A particle in a polyiamond of 19 triangles

·· ·· ·· ·· ▲A ·· ▲B ·· ▲C ··
▼D ▲E ▼F ▲G ▼H ▲I ▼J ▲K ▼L ▲M
▲N ▼O ▲P ▼Q ·· ▼R ·· ▼S ·· ··

These equilateral triangles of side 1 are joined along their common edges. Bound the lowest eigenvalue λ₁ of the continuum −∇² with hard walls. How fast do the bounds converge?

Bounds are rounded outwards (lower ones down, upper ones up), and the tabulated levels μ are rounded down. Gaps and errors come from the printed numbers.

The area is 19√3/4, so Faber–Krahn gives λ₁ ≥ 2.208. Along the three lattice directions, chord lengths ℓ are at most (5, 3, 2) in G and H; (5, 2, 2) in E, F, I, J, K and L; (3, 2, 2) in P and Q. Each chord costs at least π²/ℓ², |∇ψ|² is 2/3 of the three squared derivatives' sum, and no triangle, listed or not, has a smaller Σ1/ℓ² than the first, so λ₁ ≥ (2π²/3)(1/25 + 1/9 + 1/4) ≥ 2.639.

Crouzeix–Raviart functions are linear on each triangle and match only at edge midpoints. Their lowest level μ obeys μu = 16u − 4s, where s sums u over the other edges of an edge's two triangles. By Collatz–Wielandt, the largest s/u for any positive u on the 19 inner edges bounds μ from below:

edge | u | s | s/u ≤
AH | 40 | 59 + 66 = 125 | 3.125
BJ | 39 | 65 + 56 = 121 | 3.103
CL | 19 | 40 + 19 = 59 | 3.106
DE | 16 | 26 + 24 = 50 | 3.125
EF | 26 | 16 + 24 + 40 = 80 | 3.077
EO | 24 | 16 + 26 + 14 + 18 = 74 | 3.084
FG | 40 | 26 + 59 + 38 = 123 | 3.075
GH | 59 | 40 + 40 + 38 + 66 = 184 | 3.119
GQ | 38 | 40 + 59 + 18 = 117 | 3.079
HI | 66 | 40 + 59 + 65 + 42 = 206 | 3.122
IJ | 65 | 39 + 66 + 42 + 56 = 203 | 3.124
IR | 42 | 66 + 65 = 131 | 3.120
JK | 56 | 39 + 65 + 40 + 31 = 175 | 3.125
KL | 40 | 19 + 56 + 31 + 19 = 125 | 3.125
KS | 31 | 56 + 40 = 96 | 3.097
LM | 19 | 19 + 40 = 59 | 3.106
NO | 14 | 24 + 18 = 42 | 3.000
OP | 18 | 24 + 14 + 18 = 56 | 3.112
PQ | 18 | 38 + 18 = 56 | 3.112

So μ ≥ 16 − 4×25/8 = 7/2, from AH, DE, JK and KL. Liu's bound 1/λ₁ ≤ 1/μ + (0.1893h)² allows for what such functions miss on triangles of side h. With h = 1 it gives λ₁ ≥ 3.109. From above, take a continuous piecewise linear ψ with these values on the lattice with h = 1/2, where dots lie on the wall:

                     ·       ·       ·
                   ·   ·   ·   ·   ·   ·
 ·   ·   ·   ·   ·   2   ·   0   ·   0   ·
   ·   6  12  12   7   3   1   0   0   0   ·
     ·  13  17  11   ·   1   ·   0   ·   ·   ·
   ·   6  11  10   ·   ·   ·   ·   ·
 ·   ·   ·   ·   ·       ·       ·

With Σψ² = 1224 and Σψψ′ = 2471 over neighbouring pairs, λ₁ ≤ 32(3672 − 2471)/(3672 + 2471) ≤ 6.257. On finer meshes, the same two methods give:

h | edges | μ | lower | upper | gap/upper | time
1/2 | 95 | 4.9198 | 4.712 | 6.245 | 25% | 10 ms
1/4 | 418 | 5.29721 | 5.2351 | 5.7081 | 8.3% | 20 ms
1/8 | 1748 | 5.4109 | 5.3945 | 5.5508 | 2.8% | 30 ms
1/16 | 7144 | 5.44978 | 5.44562 | 5.50045 | 1.0% | 0.2 s (also bounding λ₂ to λ₅)

Given λ₂ ≥ 7.25 from the last mesh, Lehmann–Goerisch with 2525 quartic functions narrows this to 5.47275 ≤ λ₁ ≤ 5.47317.

Against λ₁ ≈ 5.47296, halving h divides the lower bound's error by 3.20, 3.03 and 2.87 in turn, and the upper bound's by 3.28, 3.02 and 2.83. The widest corners are 300°, where ψ grows as r^(3/5), so the factor should tend to 2^(6/5) = 2.30 rather than 4.